Exactly solvable pieces for the spin-1/2 Heisenberg model on the bilayer Cairo pentagonal lattice, J = (1, 1, 1/2, 1)

Spins 1/2 sit on the infinite bilayer Cairo pentagonal lattice. Its 2D cell has twelve sites (A1 to A4, B1 to B8), and B7(0,−1) is B7 shifted by (0,−1) cells. Each cell's 26 bonds form four symmetry classes:
class 1, J₁ = 1: A1–B1, A1–B2, A1–B3, A1–B7(0,−1), A2–B4, A2–B5(0,1), A2–B6, A2–B8(1,0), A3–B1(1,0), A3–B2, A3–B3(1,1), A3–B7, A4–B4, A4–B5(−1,0), A4–B6(0,−1), A4–B8 (in a layer, making separate nets)
class 2, J₂ = 1: B1–B7, B2–B3(1,0), B4–B5, B6–B8 (in a layer, making dimers)
class 3, J₃ = 1/2: A1–A4, A2–A3 (rungs, making dimers)
class 4, J₄ = 1: B1–B8, B2–B4, B3–B5(−1,0), B6–B7 (rungs, making dimers)
H = Σ J Sᵢ·Sⱼ counts each bond once, with ħ = 1. Bound the ground-state energy per site, e.

Decimal bounds are rounded outwards (lower ones down, upper ones up). Gaps and percentages come from the printed numbers.

Let cₖ be the mean of ⟨S·S⟩ over class k. The classes have 4/3, 1/3, 1/6 and 1/3 bonds per site, so e = (4/3)c₁ + (1/3)c₂ + (1/12)c₃ + (1/3)c₄. An operator inequality on a small piece, averaged over its symmetry copies, constrains c₁, c₂, c₃ and c₄ in any state. Minimizing e under such constraints gives a lower bound. A piece's sites are numbered as listed, and a sum of spins shares its letter with its quantum number.

Single bonds allow −3/4 ≤ c₁, c₂, c₃, c₄ ≤ 1/4, so e ≥ −25/16, with the optimum c = (−3/4, −3/4, −3/4, −3/4).

Stars.
(a) On the four-arm star {A1, B1, B2, B3, B7(0,−1)}, K = S₂+S₃+S₄+S₅ and T = S₁+K give S₁·K = (1/2)T(T+1) − (1/2)K(K+1) − 3/8, with minimum −3/2 at (K, T) = (2, 3/2) (next −1 at (1, 1/2), then 0 at (0, 1/2)). Its four bonds of class 1 give 4c₁ ≥ −3/2, which the last optimum's −3 violates.
(b) The four-arm star {B1, A1, B7, B8, A3(−1,0)} has the levels of (a). Its bonds 1–2, 1–5 (class 1), 1–3 (class 2) and 1–4 (class 4) give 2c₁ + c₂ + c₄ ≥ −3/2, which the last optimum's −3 violates.
(c) On the five-arm star {A1, A4, B1, B2, B3, B7(0,−1)}, K = S₂+…+S₆ and T = S₁+K give S₁·K = (1/2)T(T+1) − (1/2)K(K+1) − 3/8, with minimum −7/4 at (K, T) = (5/2, 2) (next −5/4 at (3/2, 1), then −3/4 at (1/2, 0)). Its bonds 1–3, 1–4, 1–5, 1–6 (class 1) and 1–2 (class 3) give 4c₁ + c₃ ≥ −7/4, which the last optimum's −15/4 violates.
By (a), (b) and (c), e = (1/12)(4c₁) + (1/3)(2c₁ + c₂ + c₄) + (1/12)(4c₁ + c₃) ≥ −1/8 − 1/2 − 7/48 = −37/48, now at c = (−3/8, −1/4, −1/4, −1/2).

Complete multipartite pieces.
(d) On the square {A1, B4, A4, B2} (opposite corners first), K = S₁+S₂, L = S₃+S₄ and T = K+L give K·L = (1/2)T(T+1) − (1/2)L(L+1) − (1/2)K(K+1), with minimum −2 at (K, L, T) = (1, 1, 0) (next −1 at (1, 1, 1)). Its bonds 1–4, 2–3 (class 1), 1–3 (class 3) and 2–4 (class 4) give 2c₁ + c₃ + c₄ ≥ −2, which the last optimum's −3/2 satisfies.
They gain nothing, as c = (−3/8, −1/4, −1/4, −1/2) still satisfies both inequalities kept for these pieces. The other is 2c₂ + 2c₄ ≥ −2, from equal weights on the square {B1, B6, B7, B8} (opposite corners first).

Trial states give upper bounds.
Point the spins in a plane, with A1 at 0°, A2 at 90°, A3 at 270°, A4 at 180°, B1 at 225°, B2 at 135°, B3 at 135°, B4 at 315°, B5 at 135°, B6 at 225°, B7 at 45°, B8 at 45°, and turn them by 180° and 180° per cell along the two axes. Then c₁ = (1/4)cos 135°, c₂ = (1/4)cos 180°, c₃ = (1/4)cos 180° and c₄ = (1/4)cos 180°, so e ≤ −0.4232.
Put A2, A4, B1, B2, B3 and B7 down and A1, A3, B4, B5, B6 and B8 up in every cell. Then 16 of 16, 0 of 4, 2 of 2 and 4 of 4 bonds are antiparallel, so c = (−1/4, 1/4, −1/4, −1/4) and e ≤ −17/48 < −0.3541.
On each antiparallel bond of class 1 or 4, with i up and j down, now apply exp(−2iθ SˣᵢSʸⱼ), and write s = sin θ, u = cos θ. These gates commute, and a partner of spin S shortens a site's mean spin by u^(2S). Summing 2S over a site's partners gives m = 4 (A1, A2, A3, A4) and 3 (B1, B2, B3, B4, B5, B6, B7, B8). With g = uᵐ⁻¹, a gated bond's ⟨S·S⟩ is multiplied by gᵢgⱼ + s(gᵢ + gⱼ), and any other's by u^(2S) for each partner that its ends don't share:
  c₁ = −(1/4)u⁵ − (1/4)su² − (1/4)su³
  c₂ = (1/4)u⁶
  c₃ = −(1/4)u⁸
  c₄ = −(1/4)u⁴ − (1/2)su²
At s = 0.35, c ≈ (−0.32903, 0.16892, −0.14823, −0.34606) and e ≤ −0.5101.
Or isolate the bonds {A1, B3}, {A2, B4}, {A3, B2} and {A4, B5(−1,0)} and the square {B1, B6, B7, B8}, repeated in every cell. Rotation-averaged ground states make all other bonds vanish. On {B1, B6, B7, B8}, the levels are those of (d). So e ≤ (−4 × 3/4 − 2)/12 = −5/12 < −0.4166.

Each row keeps the pieces above it, except in the last column. Gaps run from the exact fractions above to the −0.5101 of the gated state, relative to its magnitude.
pieces added | inequalities kept for these pieces (the strongest for each left side) | e ≥ | gap | e ≥ from these and single bonds
single bonds | 8 | −1.5625 | 206% | −1.5625
stars | 12 | −0.7709 | 51% | −0.7709
complete multipartite pieces | 2 | −0.7709 | 51% | −1.3542
The last column also rests on:
  for complete multipartite pieces, e = (7/6)c₁ + (1/12)c₂ + (1/12)(2c₁ + c₃ + c₄) + (1/8)(2c₂ + 2c₄) ≥ −7/8 − 1/16 − 1/6 − 1/4 = −65/48
Of the inequalities kept in all rows together, nine aren't printed above, as no bound in the table needs them.

So −0.7709 ≤ e ≤ −0.5101. The gated state leaves slack 0.1839 in (a), 0.6648 in (b) and 0.2857 in (c). Multiplied by 1/12, 1/3 and 1/12, that is 6%, 85% and 9% of the gap of 0.2608. With e ≤ −0.5101, single bonds and the lettered inequalities force −0.375 ≤ c₁ ≤ 0.040.

Varying J₂ alone also uses:
  2c₁ + c₂ ≥ −5/4, from equal weights on the three-arm star {B1, A1, B7, A3(−1,0)}
  2c₁ + c₄ ≥ −5/4, from equal weights on the three-arm star {B1, A1, B8, A3(−1,0)}
The bound is then a broken line:
J₂ | optimal c | e ≥
0 to 1 | (−3/8, −1/4, −1/4, −1/2) | −11/16 − (1/12)J₂
1 to 3/2 | (−3/8, −1/2, −1/4, −1/4) | −29/48 − (1/6)J₂
3/2 to 2 | (−1/4, −3/4, −3/4, −1/4) | −23/48 − (1/4)J₂